First stop band for sound in a laminate of four layers

Longitudinal waves cross an infinite laminate of period 1, obeying −(p u′)′ = λ w u with λ = (2πν)². Its layers have thicknesses d = 0.4, 0.4, 0.1 and 0.1, moduli p = 1, 50, 1 and 4, and densities w = 5, 8, 12 and 8. Bound the frequencies ν₁ and ν₂ at the edges of the first gap.

Bounds are rounded outwards (lower ones down, upper ones up). Percentages come from the printed numbers, and those after “at least” are rounded down.

The edges are the two lowest antiperiodic eigenvalues λⱼ = 1/xⱼ, and by Hadamard's theorem the period's transfer matrix has (2 + tr T)/4 = Π(1 − λxⱼ). A layer with r = d/p, m = wd and φ² = λrm multiplies (u, pu′) by [[cos φ, r sin φ/φ], [−λm sin φ/φ, cos φ]]. The running product T is a power series with exact rational coefficients, shown here cut short and rounded:

through layer | r | m | T₁₁ | T₁₂ | T₂₁ | T₂₂
1 | 0.4 | 2 | 1 − 0.4λ + 0.026667λ² | 0.4 − 0.053333λ | −2λ + 0.26667λ² | 1 − 0.4λ + 0.026667λ²
2 | 0.008 | 3.2 | 1 − 0.4288λ + 0.034016λ² | 0.408 − 0.061687λ | −5.2λ + 1.5859λ² | 1 − 1.6928λ + 0.20794λ²
3 | 0.1 | 1.2 | 1 − 1.0088λ + 0.22934λ² | 0.508 − 0.25745λ | −6.4λ + 2.4365λ² | 1 − 2.2424λ + 0.39393λ²
4 | 0.025 | 0.8 | 1 − 1.1788λ + 0.30089λ² | 0.533 − 0.31867λ | −7.2λ + 3.3102λ² | 1 − 2.6588λ + 0.62368λ²

The full, unrounded product has
(2 + tr T)/4 ≈ 1 − 0.9594 λ + 0.2311415 λ² − 0.02075122 λ³ + 0.0009480211 λ⁴ − 2.616833×10⁻⁵ λ⁵ + …

The xⱼ are the Green's operator's eigenvalues, all positive, and Newton's identities give its traces sₙ = Σ xⱼⁿ:
s₁ = Σr Σm/4 = 0.533×7.2/4 = 0.9594
s₂ ≈ 0.9594 s₁ − 0.2311415 × 2 ≈ 0.4581654
s₃ ≈ 0.9594 s₂ − 0.2311415 s₁ + 0.02075122 × 3 ≈ 0.2800604
s₄ ≈ 0.9594 s₃ − 0.2311415 s₂ + 0.02075122 s₁ − 0.0009480211 × 4 ≈ 0.1789055
s₅ ≈ 0.9594 s₄ − 0.2311415 s₃ + 0.02075122 s₂ − 0.0009480211 s₁ + 2.616833×10⁻⁵ × 5 ≈ 0.1156372

Since x₁ ≤ s₁, ν₁ ≥ 0.162 (Lyapunov, Krein). The ratio sₙ/sₙ₋₁ bounds x₁ from below, being a weighted mean of the xⱼ. Likewise the roots of (s₃ − xs₂)(s₅ − xs₄) = (s₄ − xs₃)² are Ritz values, and bound x₁ and x₂ from below. From these s₂ to s₅, x² − 0.813873x + 0.107009 ≈ 0, so x₁ ≥ 0.64898 and x₂ ≥ 0.164. Each leaves less of s₅ for the other: x₁⁵ + x₂⁵ ≤ s₅, with x₂ ≤ x₁, gives x₁ ≤ 0.64943 and x₂ ≤ 0.221. The exact traces confirm all four. Without rounding, in terms of ν = 1/(2π√x), and ending at other traces, against a true gap of about 0.17405 (uncertified, from the roots of 2 + tr T):

last trace | ν₁ | ν₂ | share of the gap proved
1 | ≥ 0.162 | ≥ 0.229 | none
2 | [0.193, 0.231] | ≥ 0.230 | none
3 | [0.1967, 0.2036] | ≥ 0.260 | 32.4%
4 | [0.19736, 0.19836] | [0.295, 0.521] | 55.5%
5 | [0.197495, 0.197562] | [0.339, 0.392] | 81.3%
6 | [0.1975086, 0.1975131] | [0.361, 0.376] | 93.9%
7 | [0.1975096, 0.1975100] | [0.3688, 0.3726] | 98.4%
8 | [0.1975097, 0.1975098] | [0.37086, 0.37181] | 99.6%
9 | [0.1975097, 0.1975098] | [0.37138, 0.37163] | 99.9%

Nine traces take 28 ms and forbid 0.1975098 < ν < 0.37138, a band 61% as wide as its central frequency. By their upper bounds, the two edges supply at least 67% and 19% of s₁, and 97% and 2.2% of s₃. The travel time is Σ√(rm) ≈ 0.894 + 0.160 + 0.346 + 0.141, so Bragg's condition gives ν ≈ 0.324, inside the gap.